Bounds on ground-state properties from bounds on energies

Example 1: the molecule Cl₂S (SMILES ClSCl), in 6-31G

The molecule Cl₂S (SMILES ClSCl, with its heavy atoms numbered from the left). Its nuclei are fixed at these points, in Å:
Cl1 0 −1.579 0.401
S 0 0 −0.851
Cl3 0 1.579 0.401
We keep 20 electrons in 24 localized RHF/6-31G orbitals, and freeze 30 core electrons. Filled in Hartree–Fock: 1 = s(Cl1), 2 = p(Cl1), 3 = px(Cl1), 4 = σ(Cl1–S), 5 = s(S), 6 = px(S), 7 = σ(S–Cl3), 8 = s(Cl3), 9 = p(Cl3), 10 = px(Cl3). Empty: 11 = σ*(Cl1–S), 12 = σ*(S–Cl3). Outer (empty, and beyond the valence shells): 13–16 = s, px, py, pz on Cl1; 17–20 = s, px, py, pz on S; 21–24 = s, px, py, pz on Cl3.

H is the Hamiltonian in these orbitals, defined by its integrals rounded to doubles, and E₀ is its lowest singlet energy, in this finite basis and not the continuum. Energies are in millihartree, measured from the Hartree–Fock energy, rounded to −1316.33359 hartree. Hartree–Fock means the solution that our iterations reach, which need not be the lowest. Bounds are proved, rounding errors included, and other numbers are only computed. The bounds are rounded outwards, and the windows between them come from the printed numbers. A solve can stop short of its optimum, usually by under 0.1 millihartree, so two solves of the same program can differ slightly.

A lower bound L comes from a semidefinite program that writes H − L as a sum of squares, plus terms that vanish at this electron number and spin. The P, Q and G conditions supply the squares O†O in which O is a sum of terms a_p a_q (P), of terms a†_p a†_q (Q), or of terms a†_p a_q and a constant (G). The T2′ condition supplies (C + u)†(C + u) + (C + v)(C + v)†, whose three-body parts cancel. Here C is a sum of cubic terms a†_p a_q a_r, and u and v are sums of single annihilators. We use the doublet part of T2′, in which C has spin ½ and is a sum of terms E_pq a_r, where E_pq = a†_p↑ a_q↑ + a†_p↓ a_q↓. The dual program minimizes the energy over one- and two-electron density matrices that give the vanishing terms a zero mean and no allowed square a negative one. No real state need have these relaxed density matrices.

An upper bound comes from a trial state, for which we try two or more choices of orbitals and starting point, suggested by a rough solve with T2′, and keep the most promising. Apart from the bound, we compute the state's second-order perturbation correction, from a random sample of its terms if there are too many to sum. After the rough solve, each solve starts near the trial state's density matrices or from an earlier solution, so a relaxed value that hardly affects the lower bound can stay too close to the trial state's.

A selected-CI trial state of about 1 million determinants in localized orbitals gives E₀ ≤ −159.38, and second-order perturbation theory would lower its energy by 0.67. P, Q and G give E₀ ≥ −208.19, so the window between the bounds is 48.81 wide. Adding T2′ gives E₀ ≥ −161.42, a window of 2.04.

To bound the mean of an observable A, let E(λ) be the lowest singlet energy of H + λ(A − m), where m is the trial state's mean, rounded. Every lowest singlet of H has E(λ) ≤ E₀ + λ(⟨A⟩ − m), and E₀ ≤ U = −159.38. So a lower bound L on E(λ) gives ⟨A⟩ ≥ m − (U − L)/λ if λ > 0, and ⟨A⟩ ≤ m + (U − L)/|λ| if λ < 0.

If the window is W at λ = 0 and L falls by χλ²/2, the best |λ| is √(2W/χ), which bounds ⟨A⟩ to within √(2Wχ). We estimate χ as 2σ²/Δ, where σ² is the squared norm of (A − m)ψ and Δ is its mean excitation energy, both within the determinants of the trial state ψ. Each solve also gives the relaxed mean of A, and so that of H itself, which is L − λ(relaxed mean of A − m). At the best λ this equals U. So we raise |λ| if it lies below U, and lower |λ| if it lies above. For each sign we stop when it is near U, when the relaxed mean of A is nearly at the end of its range, or after four tries.

Observable 1 is the product S·S′ of the spins in the orbitals (σ(S–Cl3) ± σ*(S–Cl3))/√2, which lie mostly at the bond's two ends. Its mean is −0.375 in Hartree–Fock and m = −0.439 in the trial state. The relaxed density matrices give −0.437 with P, Q and G, and −0.438 with T2′. Here σ² = 0.14 and Δ = 1200, so χ ≈ 2.3×10⁻⁴.

With P, Q and G, W ≈ 49, so we start at |λ| = 650 and expect ±0.15.
λ | relaxed mean of A | E(λ) ≥ | ⟨A⟩ | relaxed mean of H − U
650 | −0.586 | −264.05 | ≥ m − 104.67/650 ≥ −0.601 | −9
−650 | 0.014 | −380.41 | ≤ m + 221.03/650 ≤ −0.098 | 73
−390 | −0.037 | −267.25 | ≤ m + 107.87/390 ≤ −0.162 | 49
−270 | −0.247 | −229.47 | ≤ m + 70.09/270 ≤ −0.179 | −18
−310 | −0.157 | −238.90 | ≤ m + 79.52/310 ≤ −0.182 | 8
So −0.601 ≤ ⟨A⟩ ≤ −0.182.

With T2′, W ≈ 2.0, so we start at |λ| = 130 and expect ±0.030.
λ | relaxed mean of A | E(λ) ≥ | ⟨A⟩ | relaxed mean of H − U
130 | −0.473 | −163.58 | ≥ m − 4.20/130 ≥ −0.472 | 0.2
−130 | −0.399 | −164.04 | ≤ m + 4.66/130 ≤ −0.403 | 0.5
−110 | −0.405 | −163.30 | ≤ m + 3.92/110 ≤ −0.403 | −0.2
So −0.472 ≤ ⟨A⟩ ≤ −0.403.

Observable 2 is the net charge of S, from intrinsic atomic orbitals (built on a minimal ANO-RCC basis), with any outer orbital counted on its own atom. Its mean is 0.231 in Hartree–Fock and m = 0.194 in the trial state. The relaxed density matrices give 0.183 with P, Q and G, and 0.193 with T2′. Here σ² = 0.74 and Δ = 710, so χ ≈ 0.0021.

With P, Q and G, W ≈ 49, so we start at |λ| = 220 and expect ±0.45.
λ | relaxed mean of A | E(λ) ≥ | ⟨A⟩ | relaxed mean of H − U
220 | −0.388 | −273.12 | ≥ m − 113.74/220 ≥ −0.323 | 14
190 | −0.310 | −256.84 | ≥ m − 97.46/190 ≥ −0.319 | −2
−220 | 0.719 | −265.74 | ≤ m + 106.36/220 ≤ 0.678 | 9
So −0.319 ≤ ⟨A⟩ ≤ 0.678.

With T2′, W ≈ 2.0, so we start at |λ| = 44 and expect ±0.092.
λ | relaxed mean of A | E(λ) ≥ | ⟨A⟩ | relaxed mean of H − U
44 | 0.081 | −163.92 | ≥ m − 4.54/44 ≥ 0.090 | 0.4
−44 | 0.304 | −163.81 | ≤ m + 4.43/44 ≤ 0.295 | 0.4
So 0.090 ≤ ⟨A⟩ ≤ 0.295.

Observable 3 is the probability n↑n↓ that σ*(S–Cl3) holds two electrons. Its mean is 0.000 in Hartree–Fock and m = 0.020 in the trial state. The relaxed density matrices give 0.028 with P, Q and G, and 0.020 with T2′. Here σ² = 0.019 and Δ = 930, so χ ≈ 4.1×10⁻⁵.

With P, Q and G, W ≈ 49, so we start at |λ| = 1500 and expect ±0.063.
λ | relaxed mean of A | E(λ) ≥ | ⟨A⟩ | relaxed mean of H − U
1500 | 0.002 | −226.61 | ≥ m − 67.23/1500 ≥ −0.025 | −40
4000 | 0.001 | −273.87 | ≥ m − 114.49/4000 ≥ −0.009 | −38
−1500 | 0.991 | −1370.15 | ≤ m + 1210.77/1500 ≤ 0.828 | 246
−560 | 0.970 | −463.83 | ≤ m + 304.45/560 ≤ 0.564 | 228
−220 | 0.134 | −217.31 | ≤ m + 57.93/220 ≤ 0.284 | −33
−320 | 0.665 | −248.31 | ≤ m + 88.93/320 ≤ 0.298 | 117
So −0.009 ≤ ⟨A⟩ ≤ 0.284. The lower end is no news, as A ≥ 0 in any state.

With T2′, W ≈ 2.0, so we start at |λ| = 310 and expect ±0.013.
λ | relaxed mean of A | E(λ) ≥ | ⟨A⟩ | relaxed mean of H − U
310 | 0.0101 | −163.23 | ≥ m − 3.85/310 ≥ 0.007 | −0.8
400 | 0.0087 | −164.19 | ≥ m − 4.81/400 ≥ 0.007 | −0.3
−310 | 0.6320 | −177.30 | ≤ m + 17.92/310 ≤ 0.078 | 171.8
−31 | 0.023 | −161.46 | ≤ m + 2.08/31 ≤ 0.088 | −2.0
−93 | 0.028 | −161.78 | ≤ m + 2.40/93 ≤ 0.046 | −1.7
−130 | 0.032 | −162.14 | ≤ m + 2.76/130 ≤ 0.042 | −1.2
So 0.007 ≤ ⟨A⟩ ≤ 0.042.

Observable 4 is the ionic weight, the sum of n↑n↓ over the orbitals (σ(S–Cl3) ± σ*(S–Cl3))/√2, which lie mostly at the bond's two ends. Its mean is 0.500 in Hartree–Fock and m = 0.412 in the trial state. The relaxed density matrices give 0.419 with P, Q and G, and 0.412 with T2′. Here σ² = 0.25 and Δ = 1200, so χ ≈ 4.2×10⁻⁴.

With P, Q and G, W ≈ 49, so we start at |λ| = 480 and expect ±0.20.
λ | relaxed mean of A | E(λ) ≥ | ⟨A⟩ | relaxed mean of H − U
480 | 0.211 | −263.08 | ≥ m − 103.70/480 ≥ 0.195 | −7
−480 | 1.963 | −674.64 | ≤ m + 515.26/480 ≤ 1.486 | 229
−180 | 1.123 | −239.44 | ≤ m + 80.06/180 ≤ 0.857 | 48
−120 | 0.591 | −217.58 | ≤ m + 58.20/120 ≤ 0.897 | −37
−160 | 0.829 | −228.47 | ≤ m + 69.09/160 ≤ 0.844 | −2
So 0.195 ≤ ⟨A⟩ ≤ 0.844.

With T2′, W ≈ 2.0, so we start at |λ| = 98 and expect ±0.041.
λ | relaxed mean of A | E(λ) ≥ | ⟨A⟩ | relaxed mean of H − U
98 | 0.364 | −163.80 | ≥ m − 4.42/98 ≥ 0.366 | 0.3
−98 | 0.472 | −164.23 | ≤ m + 4.85/98 ≤ 0.462 | 1.0
−77 | 0.458 | −163.12 | ≤ m + 3.74/77 ≤ 0.461 | −0.2
So 0.366 ≤ ⟨A⟩ ≤ 0.461.

Observable 5 is the bond order, half the occupation of σ(S–Cl3) minus half that of σ*(S–Cl3). Its mean is 1.000 in Hartree–Fock and m = 0.947 in the trial state. The relaxed density matrices give 0.930 with P, Q and G, and 0.945 with T2′. Here σ² = 0.073 and Δ = 1100, so χ ≈ 1.3×10⁻⁴.

With P, Q and G, W ≈ 49, so we start at |λ| = 870 and expect ±0.11.
λ | relaxed mean of A | E(λ) ≥ | ⟨A⟩ | relaxed mean of H − U
870 | −0.781 | −1031.98 | ≥ m − 872.60/870 ≥ −0.056 | 631
200 | 0.796 | −220.73 | ≥ m − 61.35/200 ≥ 0.640 | −31
300 | 0.438 | −250.22 | ≥ m − 90.84/300 ≥ 0.644 | 62
250 | 0.673 | −231.07 | ≥ m − 71.69/250 ≥ 0.660 | −3
−870 | 0.983 | −226.68 | ≤ m + 67.30/870 ≤ 1.025 | −36
−1800 | 0.991 | −264.50 | ≤ m + 105.12/1800 ≤ 1.006 | −26
−2800 | 0.994 | −310.10 | ≤ m + 150.72/2800 ≤ 1.001 | −19
−3700 | 0.996 | −353.17 | ≤ m + 193.79/3700 ≤ 1.000 | −12
So 0.660 ≤ ⟨A⟩ ≤ 1.000. The upper end is no news, as A ≤ 1 in any state.

With T2′, W ≈ 2.0, so we start at |λ| = 180 and expect ±0.023.
λ | relaxed mean of A | E(λ) ≥ | ⟨A⟩ | relaxed mean of H − U
180 | 0.877 | −166.35 | ≥ m − 6.97/180 ≥ 0.908 | 5.6
86 | 0.925 | −162.37 | ≥ m − 2.99/86 ≥ 0.912 | −1.1
110 | 0.917 | −162.99 | ≥ m − 3.61/110 ≥ 0.914 | −0.3
−180 | 0.965 | −163.14 | ≤ m + 3.76/180 ≤ 0.968 | −0.5
−210 | 0.9671 | −163.71 | ≤ m + 4.33/210 ≤ 0.968 | −0.1
So 0.914 ≤ ⟨A⟩ ≤ 0.968.

Example 2: disulfane with its S1–S2 bond stretched to 2.95 Å, in 6-31G

The definitions and methods carry over from above, with every symbol now referring to this example.

Disulfane (H₂S₂, SMILES SS, with its heavy atoms numbered from the left), with its S1–S2 bond stretched from 2.04 to 2.95 Å. Its nuclei are fixed at these points, in Å:
S1 0.102 1.471 0.052
S2 −0.102 −1.471 0.052
H3 −0.869 1.729 −0.836
H4 0.869 −1.729 −0.836
We keep 14 electrons in 20 localized RHF/6-31G orbitals, and freeze 20 core electrons. Filled in Hartree–Fock: 1 = s(S1), 2 = p(S1), 3 = σ(S1–S2), 4 = σ(S1–H3), 5 = s(S2), 6 = p(S2), 7 = σ(S2–H4). Empty: 8 = σ*(S1–S2), 9 = σ*(S1–H3), 10 = σ*(S2–H4). Outer (empty, and beyond the valence shells): 11–14 = s, px, py, pz on S1; 15–18 = s, px, py, pz on S2; 19 = s on H3; 20 = s on H4.

Energies are in millihartree, measured from the Hartree–Fock energy, rounded to −796.03575 hartree.

A selected-CI trial state of about 1 million determinants in localized orbitals gives E₀ ≤ −169.29, and second-order perturbation theory would lower its energy by 0.17. P, Q and G give E₀ ≥ −206.79, so the window between the bounds is 37.50 wide. Adding T2′ gives E₀ ≥ −170.59, a window of 1.30.

Every lowest singlet of H has E(λ) ≤ E₀ + λ(⟨A⟩ − m), and E₀ ≤ U = −169.29.

Observable 1 is the net charge of H4, from intrinsic atomic orbitals (built on a minimal ANO-RCC basis), with any outer orbital counted on its own atom. Its mean is 0.109 in Hartree–Fock and m = 0.093 in the trial state. The relaxed density matrices give 0.089 with P, Q and G, and 0.093 with T2′. Here σ² = 0.40 and Δ = 810, so χ ≈ 9.9×10⁻⁴.

With P, Q and G, W ≈ 38, so we start at |λ| = 280 and expect ±0.27.
λ | relaxed mean of A | E(λ) ≥ | ⟨A⟩ | relaxed mean of H − U
280 | −0.260 | −255.83 | ≥ m − 86.54/280 ≥ −0.217 | 12
240 | −0.208 | −242.73 | ≥ m − 73.44/240 ≥ −0.213 | −1
−280 | 0.384 | −248.43 | ≤ m + 79.14/280 ≤ 0.376 | 2
So −0.213 ≤ ⟨A⟩ ≤ 0.376.

With T2′, W ≈ 1.3, so we start at |λ| = 51 and expect ±0.051.
λ | relaxed mean of A | E(λ) ≥ | ⟨A⟩ | relaxed mean of H − U
51 | 0.033 | −172.12 | ≥ m − 2.83/51 ≥ 0.037 | 0.2
−51 | 0.151 | −172.06 | ≤ m + 2.77/51 ≤ 0.148 | 0.2
So 0.037 ≤ ⟨A⟩ ≤ 0.148.

Observable 2 is the bond order, half the occupation of σ(S2–H4) minus half that of σ*(S2–H4). Its mean is 1.000 in Hartree–Fock and m = 0.967 in the trial state. The relaxed density matrices give 0.961 with P, Q and G, and 0.966 with T2′. Here σ² = 0.053 and Δ = 1400, so χ ≈ 7.6×10⁻⁵.

With P, Q and G, W ≈ 38, so we start at |λ| = 1000 and expect ±0.076.
λ | relaxed mean of A | E(λ) ≥ | ⟨A⟩ | relaxed mean of H − U
1000 | −0.817 | −1025.79 | ≥ m − 856.50/1000 ≥ 0.110 | 928
170 | 0.931 | −209.96 | ≥ m − 40.67/170 ≥ 0.727 | −35
370 | 0.777 | −227.97 | ≥ m − 58.68/370 ≥ 0.808 | 12
320 | 0.847 | −220.34 | ≥ m − 51.05/320 ≥ 0.807 | −13
−1000 | 0.990 | −221.22 | ≤ m + 51.93/1000 ≤ 1.019 | −29
−2200 | 0.995 | −252.85 | ≤ m + 83.56/2200 ≤ 1.005 | −22
−3500 | 0.997 | −291.26 | ≤ m + 121.97/3500 ≤ 1.002 | −17
−4700 | 0.9982 | −328.29 | ≤ m + 159.00/4700 ≤ 1.001 | −12
So 0.808 ≤ ⟨A⟩ ≤ 1.001. The upper end is no news, as A ≤ 1 in any state.

With T2′, W ≈ 1.3, so we start at |λ| = 180 and expect ±0.014.
λ | relaxed mean of A | E(λ) ≥ | ⟨A⟩ | relaxed mean of H − U
180 | 0.9379 | −172.81 | ≥ m − 3.52/180 ≥ 0.947 | 1.7
110 | 0.953 | −171.33 | ≥ m − 2.04/110 ≥ 0.948 | −0.5
130 | 0.949 | −171.64 | ≥ m − 2.35/130 ≥ 0.948 | 0.0
−180 | 0.9779 | −171.66 | ≤ m + 2.37/180 ≤ 0.981 | −0.4
−220 | 0.9796 | −172.12 | ≤ m + 2.83/220 ≤ 0.980 | −0.1
So 0.948 ≤ ⟨A⟩ ≤ 0.980.

Observable 3 is the probability n↑n↓ that σ(S1–S2) holds two electrons. Its mean is 1.000 in Hartree–Fock and m = 0.840 in the trial state. The relaxed density matrices give 0.837 with P, Q and G, and 0.838 with T2′. Here σ² = 0.13 and Δ = 510, so χ ≈ 5.1×10⁻⁴.

With P, Q and G, W ≈ 38, so we start at |λ| = 390 and expect ±0.20.
λ | relaxed mean of A | E(λ) ≥ | ⟨A⟩ | relaxed mean of H − U
390 | 0.015 | −409.50 | ≥ m − 240.21/390 ≥ 0.224 | 82
210 | 0.183 | −267.36 | ≥ m − 98.07/210 ≥ 0.373 | 40
140 | 0.428 | −229.71 | ≥ m − 60.42/140 ≥ 0.408 | −3
−390 | 0.963 | −239.70 | ≤ m + 70.41/390 ≤ 1.021 | −22
−650 | 0.978 | −274.00 | ≤ m + 104.71/650 ≤ 1.002 | −15
−870 | 0.984 | −305.01 | ≤ m + 135.72/870 ≤ 0.996 | −10
−1100 | 0.987 | −338.48 | ≤ m + 169.19/1100 ≤ 0.994 | −7
So 0.408 ≤ ⟨A⟩ ≤ 0.994.

With T2′, W ≈ 1.3, so we start at |λ| = 71 and expect ±0.036.
λ | relaxed mean of A | E(λ) ≥ | ⟨A⟩ | relaxed mean of H − U
71 | 0.753 | −173.46 | ≥ m − 4.17/71 ≥ 0.781 | 2.0
43 | 0.793 | −171.59 | ≥ m − 2.30/43 ≥ 0.786 | −0.3
48 | 0.789 | −171.84 | ≥ m − 2.55/48 ≥ 0.786 | −0.1
−71 | 0.885 | −172.25 | ≤ m + 2.96/71 ≤ 0.882 | 0.2
So 0.786 ≤ ⟨A⟩ ≤ 0.882.

Observable 4 is the kinetic energy of the electrons that aren't frozen, in hartree. Its mean is 25.071 in Hartree–Fock and m = 25.373 in the trial state. The relaxed density matrices give 25.351 with P, Q and G, and 25.378 with T2′. Here σ² = 31 and Δ = 1000, so χ ≈ 0.062.

With P, Q and G, W ≈ 38, so we start at |λ| = 35 and expect ±2.2.
λ | relaxed mean of A | E(λ) ≥ | ⟨A⟩ | relaxed mean of H − U
35 | 23.190 | −245.87 | ≥ m − 76.58/35 ≥ 23.185 | 0
−35 | 27.679 | −246.26 | ≤ m + 76.97/35 ≤ 27.573 | 4
So 23.185 ≤ ⟨A⟩ ≤ 27.573.

With T2′, W ≈ 1.3, so we start at |λ| = 6.5 and expect ±0.40.
λ | relaxed mean of A | E(λ) ≥ | ⟨A⟩ | relaxed mean of H − U
6.5 | 24.956 | −171.93 | ≥ m − 2.64/6.5 ≥ 24.966 | 0.1
−6.5 | 25.806 | −172.01 | ≤ m + 2.72/6.5 ≤ 25.792 | 0.1
So 24.966 ≤ ⟨A⟩ ≤ 25.792.

Observable 5 is the occupation of σ(S1–S2). Its mean is 2.000 in Hartree–Fock and m = 1.713 in the trial state. The relaxed density matrices give 1.714 with P, Q and G, and 1.712 with T2′. Here σ² = 0.46 and Δ = 430, so χ ≈ 0.0021.

With P, Q and G, W ≈ 38, so we start at |λ| = 190 and expect ±0.40.
λ | relaxed mean of A | E(λ) ≥ | ⟨A⟩ | relaxed mean of H − U
190 | 0.489 | −312.38 | ≥ m − 143.09/190 ≥ 0.959 | 89
98 | 1.178 | −228.09 | ≥ m − 58.80/98 ≥ 1.113 | −6
−190 | 1.923 | −233.86 | ≤ m + 64.57/190 ≤ 2.053 | −25
−340 | 1.957 | −268.32 | ≤ m + 99.03/340 ≤ 2.005 | −16
−470 | 1.969 | −300.94 | ≤ m + 131.65/470 ≤ 1.994 | −11
−580 | 1.975 | −329.47 | ≤ m + 160.18/580 ≤ 1.990 | −8
So 1.113 ≤ ⟨A⟩ ≤ 1.990.

With T2′, W ≈ 1.3, so we start at |λ| = 35 and expect ±0.074.
λ | relaxed mean of A | E(λ) ≥ | ⟨A⟩ | relaxed mean of H − U
35 | 1.582 | −172.73 | ≥ m − 3.44/35 ≥ 1.614 | 1.1
25 | 1.626 | −171.64 | ≥ m − 2.35/25 ≥ 1.619 | −0.2
−35 | 1.791 | −172.03 | ≤ m + 2.74/35 ≤ 1.792 | 0.0
So 1.619 ≤ ⟨A⟩ ≤ 1.792.

Observable 6 is the product S·S′ of the spins in the orbitals (σ(S1–S2) ± σ*(S1–S2))/√2, which lie mostly at the bond's two ends. Its mean is −0.375 in Hartree–Fock and m = −0.600 in the trial state. The relaxed density matrices give −0.571 with P, Q and G, and −0.595 with T2′. Here σ² = 0.091 and Δ = 510, so χ ≈ 3.6×10⁻⁴.

With P, Q and G, W ≈ 38, so we start at |λ| = 460 and expect ±0.17.
λ | relaxed mean of A | E(λ) ≥ | ⟨A⟩ | relaxed mean of H − U
460 | −0.708 | −238.51 | ≥ m − 69.22/460 ≥ −0.751 | −20
690 | −0.723 | −265.28 | ≥ m − 95.99/690 ≥ −0.740 | −11
850 | −0.728 | −285.39 | ≥ m − 116.10/850 ≥ −0.737 | −7
−460 | 0.059 | −469.14 | ≤ m + 299.85/460 ≤ 0.052 | 3
So −0.737 ≤ ⟨A⟩ ≤ 0.052.

With T2′, W ≈ 1.3, so we start at |λ| = 85 and expect ±0.031.
λ | relaxed mean of A | E(λ) ≥ | ⟨A⟩ | relaxed mean of H − U
85 | −0.635 | −172.04 | ≥ m − 2.75/85 ≥ −0.633 | 0.2
−85 | −0.015 | −188.35 | ≤ m + 19.06/85 ≤ −0.375 | 30.7
−15 | −0.581 | −170.76 | ≤ m + 1.47/15 ≤ −0.502 | −1.2
−32 | −0.560 | −171.22 | ≤ m + 1.93/32 ≤ −0.539 | −0.6
−39 | −0.536 | −171.58 | ≤ m + 2.29/39 ≤ −0.541 | 0.2
So −0.633 ≤ ⟨A⟩ ≤ −0.541.